Magnetization steps of spins 3/2 on a polyhedron of 12 triangles and 5 quadrilaterals

All 13 sites have spin s = 3/2. H = Σ J Sᵢ·Sⱼ over 28 bonds:
J = 1 on the path 1–2–…–13, 1–3, 1–4, 1–7, 2–8, 2–9, 3–5, 3–9, 4–6, 5–11, 5–12, 6–12, 7–13, 8–10, 9–11, 10–13, 11–13
Bound the lowest energy E(S) of each total spin. With M the total Sᶻ, which M are provably the ground state's in H − hM?

Bounds on E(S) are rounded outwards (lower ones down, upper ones up), and the largest ε is rounded up. Gaps, steps and percentages come from the printed numbers.

The polarized state has E(39/2) = 28×2.25 = 63. A magnon Σ uᵢS⁻ᵢ lowers this by ε if εuᵢ = Σⱼ J sⱼ(uᵢ − uⱼ). Here Σⱼ J sⱼ is 6 on {1,2,4,6,7,8,10,12,13} and 7.5 on {3,5,9,11}, which leads to ε(ε − 6)(ε − 9)²(ε² − (21/2)ε + 81/4)²(ε² − (33/2)ε + 243/4)(ε³ − (45/2)ε² + (639/4)ε − 351) = 0. The largest ε is the top root of ε² − (33/2)ε + 243/4, just under 10.9542. With each spin split into 2s spins 1/2, magnons are bosons whose hard cores and SᶻSᶻ repulsion (J > 0) only raise the energy, so E(39/2 − k) ≥ 63 − 10.9542k, and ε is the saturation field.

For S = 33/2, split H − (74/7)M into solvable pieces and their symmetry images, whose minima add up to a lower bound. S(A) sums the spins on the sites A, and a ⊗ b → c gives the sizes of two spins and of their sum. M′ is a piece's own M:
  (8/21) S₁·S₇ − (8/7)M′ is least at 3/2 ⊗ 3/2 → 2: (8/21)×(−3/4) − (8/7)×2 = −18/7; likewise S₆·S₇, S₇·S₈ and S₇·S₁₃
  (3/7) S₁·S(2,4) − (27/14)M′ is least at 3/2 ⊗ 3 → 7/2: (3/7)×0 − (27/14)×(7/2) = −27/4; likewise S₆·S(4,12), S₈·S(2,10) and S₁₃·S(10,12)
  (5/21) S₇·S(1,6) − (15/14)M′ is least at 3/2 ⊗ 3 → 7/2: (5/21)×0 − (15/14)×(7/2) = −15/4; likewise S₇·S(1,8), S₇·S(6,13) and S₇·S(8,13)
  (1/4) S(1,2,3)² − (9/4)M′ is least at spin 7/2: (1/4)×(63/4) − (9/4)×(7/2) = −63/16 [8 images]
  (1/4) S(2,3,9)² − (25/14)M′ is least at spin 7/2: (1/4)×(63/4) − (25/14)×(7/2) = −37/16; likewise S(3,4,5)², S(5,11,12)² and S(9,10,11)²
  (1/14) S(1,6)·S(4,7) − (3/7)M′ is least at 3 ⊗ 3 → 5: (1/14)×3 − (3/7)×5 = −27/14; likewise S(1,8)·S(2,7), S(6,13)·S(7,12) and S(7,10)·S(8,13)
  (1/2) S(3,11)·S(5,9) − (5/2)M′ is least at 3 ⊗ 3 → 4: (1/2)×(−2) − (5/2)×4 = −11
Bonds in several pieces get their full J: 1/2 + 3/7 + 1/14 = 1 on 1–2; 2×1/2 = 1 on 1–3, 2–3, 3–5; 8/21 + 2×5/21 + 2×1/14 = 1 on 1–7 (and bonds equivalent by symmetry). The pieces' fields total 2×9/4 + 27/14 + 8/7 + 2×15/14 + 2×3/7 = 74/7 on 1, 6, 8, 13; 2×9/4 + 2×27/14 + 25/14 + 3/7 = 74/7 on 2, 4, 10, 12; 5/2 + 2×9/4 + 2×25/14 = 74/7 on 3, 5, 9, 11; 4×8/7 + 4×15/14 + 4×3/7 = 74/7 on 7. Subtract the squares' s(s+1) terms, 135/4. The sum is −4×18/7 − 4×27/4 − 4×15/4 − 8×63/16 − 4×37/16 − 4×27/14 − 11 − 135/4 = −291/2, so at M = S, E(S) ≥ −291/2 + (74/7)S.

A moment bound minimizes ⟨H⟩ requiring only ⟨O†O⟩ ≥ 0 for spin polynomials O of a given degree, and that S² acts as S(S+1) in the moments used. From degree 2 it also uses two facts about a sector's lowest state: ⟨[H, Sᵢ·Sⱼ×Sₖ]⟩ = 0, and ⟨[O, [H, O]]⟩ ≥ 0 for O = Σ c Sᵢ·Sⱼ. At S = 33/2 the sizes are 16 (<0.1 s) and 461 (0.9 s) moments. Certified bounds on E(S), with the pieces retuned for each S:
S | multiplets | magnons ≥ | pieces ≥ | degree 1 ≥ | degree 2 ≥ | trial ≤
37/2 | 12 | 52.04 | 51.00 | 31.17 | 51.89 | 52.05
35/2 | 78 | 41.09 | 39.58 | 21.28 | 41.54 | 42.00
33/2 | 364 | 30.13 | 28.92 | 11.95 | 31.80 | 32.31
31/2 | 1352 | 19.18 | 18.46 | 3.16 | 22.63 | 23.32
29/2 | 4212 | 8.22 | 8.98 | −5.08 | 14.04 | 14.82
27/2 | 11,362 | −2.73 | 0.20 | −12.78 | 6.02 | 6.84
25/2 | 27,092 | −13.68 | −8.38 | −19.94 | −1.44 | −0.53
23/2 | 57,915 | −24.64 | −16.15 | −26.56 | −8.34 | −7.36
21/2 | 112,112 | −35.59 | −23.64 | −32.64 | −14.68 | −13.72
19/2 | 197,912 | −46.55 | −29.88 | −38.20 | −20.46 | −19.49
17/2 | 320,112 | −57.50 | −35.39 | −43.22 | −25.69 | −24.67
15/2 | 475,696 | −68.46 | −40.77 | −47.70 | −30.37 | −29.33
13/2 | 649,936 | −79.41 | −46.10 | −51.66 | −34.50 | −33.47
11/2 | 815,112 | −90.36 | −49.65 | −55.09 | −38.08 | −37.06
9/2 | 933,712 | −101.32 | −53.09 | −57.99 | −41.10 | −40.11
7/2 | 966,602 | −112.27 | −56.44 | −60.36 | −43.57 | −42.62
5/2 | 884,520 | −123.23 | −59.25 | −62.20 | −45.48 | −44.59
3/2 | 679,172 | −134.18 | −59.25 | −63.52 | −46.83 | −46.03
1/2 | 369,512 | −145.13 | −59.25 | −64.30 | −47.53 | −46.82

Relative to the spectrum's width, about 63 + 46.82 = 109.82, the worst gaps to the trial energies are 90% for magnons (at S = 1/2), 13% for pieces (at S = 5/2), 19% for degree 1 (at S = 37/2) and 0.95% for degree 2 (at S = 15/2).

M = S is lowest wherever its trial energy − hS is below the lower bound − hS′ of every other spin S′. That proves these steps below saturation:
  M = 37/2 between h = 52.05 − 41.54 = 10.51 and 63 − 52.05 = 10.95
This, at 37/39 of the full M, spans 4.0% of the saturation field. The table leaves M = 1/2, 3/2, 5/2, 7/2, 9/2, 11/2, 13/2, 15/2, 17/2, 19/2, 21/2, 23/2, 25/2, 27/2, 29/2, 31/2, 33/2 and 35/2 undecided.